Seven quantum particles joined as a network of 12 bonds: bounds from springs

Seven distinguishable particles of mass 1 move in the two-dimensional continuum at zero total momentum. They are bonded along 14, 16, 17, 23, 25, 27, 34, 36, 45, 56, 57, 67, and H = Σpᵢ²/2mᵢ + Σ_bonds v(r), with ħ = 1. Bound the ground-state energy E for v = −1/√r and v = r⁶.

Bounds are rounded outwards (lower ones down, upper ones up), and the constants in their formulas in the safe direction. Percentages come from the printed numbers.

If the kinetic energy is at least Σap², with each p conjugate to its bond, then E is at least the sum of the lowest levels e(a) of ap² + v. The naive split divides each particle's 1/2m equally among its bonds. Any springs kr²/2 on the bonds give a split that wastes nothing: if their ground state has ⟨r²⟩ = D on a bond, then a = kD²/2 and p = Σₗ⟨rₗ·r⟩pₗ/⟨r²⟩ (optimized Hall–Post). In the tables D, a and e are rounded down in turn, and sums count each bond of a row. For k = 1 the normal modes' z = ω² solve (z − 4)(z² − 8z + 14)(z³ − 12z² + 44z − 50) = 0, and are 2.32, 2.59, 3.46, 4, 5.41, 6.21, so Σω = ΣD ≈ 11.81.
bonds | naive a | D | a
14, 23 | 1/6 + 1/6 = 1/3 | 1.04596 | 0.54701
16, 25 | 1/6 + 1/8 = 7/24 | 0.97717 | 0.47743
17, 27 | 1/6 + 1/8 = 7/24 | 0.98501 | 0.48512
34 | 1/6 + 1/6 = 1/3 | 1.04429 | 0.54527
36, 45 | 1/6 + 1/8 = 7/24 | 1.00099 | 0.50099
56 | 1/8 + 1/8 = 1/4 | 0.92627 | 0.42898
57, 67 | 1/8 + 1/8 = 1/4 | 0.91196 | 0.41583

For v = −1/√r, scaling gives e(a) ≥ −0.645655/a^(1/3). The best springs obey k ∝ 1/D^(5/4), solved by iteration (0.07 s) and rounded.
bond | naive e | e at k = 1 | tuned k | D | a | e
14 (×2) | −0.9312 | −0.78947 | 0.75 | 1.1786 | 0.5209 | −0.80245
16 (×2) | −0.9736 | −0.82610 | 0.87 | 1.0482 | 0.4779 | −0.82583
17 (×2) | −0.9736 | −0.82171 | 0.87 | 1.0529 | 0.4822 | −0.82337
34 | −0.9312 | −0.79031 | 0.74 | 1.1920 | 0.5257 | −0.80000
36 (×2) | −0.9736 | −0.81294 | 0.82 | 1.1018 | 0.4977 | −0.81473
56 | −1.0250 | −0.85610 | 0.97 | 0.9610 | 0.4479 | −0.84387
57 (×2) | −1.0250 | −0.86503 | 1 | 0.9394 | 0.4412 | −0.84812
Summing over bonds gives E ≥ −11.7102 (naive), −9.87691 (k = 1) and −9.87287 (tuned k). Parabolas α + 0.194 kr²/2 that touch v lie above it, so envelope theory gives Σα + Σω ≤ −12.0359 + 10.9244 × √0.194, and E ≤ −7.2242. A Gaussian with variances sD has ⟨H⟩ ≤ 2.7311/s − 12.180/s^(1/4), so E ≤ −9.4723 at s = 0.865. Write it as exp(−ρ²/4s). Any function of this hyperradius ρ sees at most −0.91037∇² − 22.062/√ρ in 12 dimensions, the operator that reproduces those terms, so E ≤ −9.5495.
Thus −9.87287 ≤ E ≤ −9.5495. Relative to the best upper bound, the three splits fall short by 23%, 3.4% and 3.4%, and the envelope misses by 24%. Tuning the springs closes 1% of the gap left at k = 1.

For v = r⁶, scaling gives e(a) ≥ 2.60938 a^(3/4). The best springs obey k ∝ D², solved by iteration (0.06 s) and rounded.
bond | naive e | e at k = 1 | tuned k | D | a | e
14 (×2) | 1.144 | 1.6597 | 1 | 1.06016 | 0.56196 | 1.6936
16 (×2) | 1.035 | 1.4987 | 0.92 | 1.01819 | 0.47688 | 1.4974
17 (×2) | 1.035 | 1.5167 | 0.93 | 1.02646 | 0.48993 | 1.5280
34 | 1.144 | 1.6557 | 0.99 | 1.05597 | 0.55196 | 1.6709
36 (×2) | 1.035 | 1.5538 | 0.95 | 1.03044 | 0.50435 | 1.5616
56 | 0.922 | 1.3831 | 0.86 | 0.98500 | 0.41719 | 1.3545
57 (×2) | 0.922 | 1.3512 | 0.84 | 0.97365 | 0.39815 | 1.3078
Summing over bonds gives E ≥ 12.408 (naive), 18.1990 (k = 1) and 18.2022 (tuned k). Parabolas α + 2.6 kr²/2 that touch v lie below it, so envelope theory gives Σα + Σω ≥ −6.124 + 11.389 × √2.6, and E ≥ 12.240. A Gaussian with variances sD has ⟨H⟩ ≤ 2.8473/s + 615.60 s³, so E ≤ 19.159 at s = 0.198. Functions of its hyperradius see at most −0.94910∇² + 0.22902 ρ⁶ in 12 dimensions, so E ≤ 18.836.
Thus 18.2022 ≤ E ≤ 18.836. Relative to the best upper bound, the three splits fall short by 34%, 3.4% and 3.4%, and the envelope misses by 35%. Tuning the springs closes under 1% of the gap left at k = 1.